Charge transfer with three strictly correlated electrons on 6 sites of a square lattice

A finite lattice model has three electrons, at most one per site. The sites are A (0,0), B (1,0), C (0,1), D (1,1), E (2,1), F (2,2):

  A B
  C D E
      F

The Coulomb pair energy 60/r is rounded to w = 60, 42, 30, 27, 21 at squared distances r² = 1, 2, 4, 5, 8. For 0 ≤ x ≤ 0.9 the mean occupations are ρ = A 0.25, B 0.65, C 0.5, D 1 − x, E 0.5, F 0.1 + x. A plan is a mixture of configurations (lists of occupied sites) with these means, and V(x) is the least mean repulsion of any plan.

The pair energies are
   B  C  D  E  F
A 60 60 42 27 21
B    42 60 42 27
C       60 30 27
D          60 42
E             60

Lower bounds. For a potential u on the sites, let c be the least of repulsion minus summed u over the 20 configurations. Averaging over a plan gives V(x) ≥ c + Σ u_i ρ_i(x), a line of slope u_F − u_D. Each u below is optimal at the stated x, and a configuration that attains c is in brackets.
1. At x = 0, u = (12, 45, 33, 81, 33, 0) has c = 129 − 126 = 3 (ADE) and Σuρ = 146.25 − 81x, so V ≥ 149.25 − 81x.
2. At x = 0.9, u = (0, 21, 9, 39, 42, 24) has c = 105 − 63 = 42 (ADF) and Σuρ = 80.55 − 15x, so V ≥ 122.55 − 15x.
3. Lines 1 and 2 cross at x ≈ 0.40, where u = (0, 24, 24, 60, 48, 27) has c = 105 − 87 = 18 (ADF) and Σuρ = 114.3 − 33x, so V ≥ 132.3 − 33x.
4. Lines 1 and 3 cross at x ≈ 0.35, where u = (12, 36, 33, 72, 24, 0) has c = 129 − 108 = 21 (ADE) and Σuρ = 126.9 − 72x, so V ≥ 147.9 − 72x.
5. Lines 2 and 3 cross at x ≈ 0.54, where u = (0, 24, 12, 45, 45, 27) has c = 105 − 72 = 33 (ADF) and Σuρ = 91.8 − 18x, so V ≥ 124.8 − 18x.

Upper bounds. At both ends, and wherever the highest line changes, a plan attains it:
x = 0: 0.4 BCD + 0.25 ADE + 0.15 BDE + 0.1 BDF + 0.1 CDE costs 0.4·162 + 0.25·129 + 0.15·162 + 0.1·129 + 0.1·150 = 149.25.
Lines 1 and 4, x = 1.35/9 = 0.15: 0.25 ADE + 0.25 BCD + 0.25 BDF + 0.15 BCE + 0.1 CDE costs 0.25·129 + 0.25·162 + 0.25·129 + 0.15·114 + 0.1·150 = 137.1.
Lines 4 and 3, x = 15.6/39 = 0.4: 0.4 BCE + 0.25 ADF + 0.25 BDF + 0.1 CDE costs 0.4·114 + 0.25·105 + 0.25·129 + 0.1·150 = 119.1.
Lines 3 and 5, x = 7.5/15 = 0.5: 0.4 BCE + 0.25 ADF + 0.25 BDF + 0.1 CEF costs 0.4·114 + 0.25·105 + 0.25·129 + 0.1·117 = 115.8.
Lines 5 and 2, x = 2.25/3 = 0.75: 0.25 ADF + 0.25 BCF + 0.25 BEF + 0.15 BCE + 0.1 CEF costs 0.25·105 + 0.25·96 + 0.25·129 + 0.15·114 + 0.1·117 = 111.3.
x = 0.9: 0.4 BCF + 0.25 BEF + 0.15 AEF + 0.1 ADF + 0.1 CEF costs 0.4·96 + 0.25·129 + 0.15·108 + 0.1·105 + 0.1·117 = 109.05.
Mixing neighbouring plans attains it in between, so V is exact throughout. Its greatest sag below its end-to-end chord is 12.28, and relative to that the largest gap was 20% with 2 lines, 15% with 3 and 5.1% with 4.

At a kink two potentials are optimal, so their difference stops a combination of counts n from fluctuating:
x | slope | in every optimal plan
0.15 | −81 → −72 | n(ACF) = 1
0.4 | −72 → −33 | 13n(F) + 12n(E) + n(C) = 13, and also n(CF) = 1
0.5 | −33 → −18 | 5n(D) + 4n(C) + n(E) = 5, and also n(CD) = 1
0.75 | −18 → −15 | n(A) − n(D) = 0
For any bias b between −72 and −33, V(x) − bx is least at x = 0.4.